Sobolev's inequality for an ellipsoidal well

A particle in three dimensions has H = −∇² − λv (ħ²/2m = 1), with v = s²/(s² + 1)⁴ and s² = x² + y² + 4z². Enclose the coupling λ* above which it binds.

Bounds are rounded outwards (lower ones down, upper ones up). Their gap and ratio come from the rounded numbers as printed.

Sobolev's inequality ∫|∇ψ|² ≥ 3(π/2)^(4/3)‖ψ‖₆² and Hölder's exclude binding while λ(∫v^(3/2))^(2/3) ≤ 3(π/2)^(4/3). The form s² has the matrix [[1, 0, 0], [0, 1, 0], [0, 0, 4]], with determinant 4 and trace 6. As ∫s²v^(3/2) ds = 1/60, ∫v^(3/2) = 4π·(1/60)/√4 = π/30, and λ* ≥ 3(225π²/4)^(1/3) > 24.65.

For a trial function f(s), cut off far out, |∇s|² averages to a third of the trace. Here f = 1/√(s² + 1) has ∫s²f′² ds = 3π/16 and ∫s²vf² ds = 3π/256, so λ* ≤ 2·(3π/16)/(3π/256) = 32.

So 24.65 ≤ λ* ≤ 32.00, a gap of 23% of the upper bound. The bounds' ratio is 1.30, of which a factor 1.26 is the arithmetic over the geometric mean of the matrix's eigenvalues.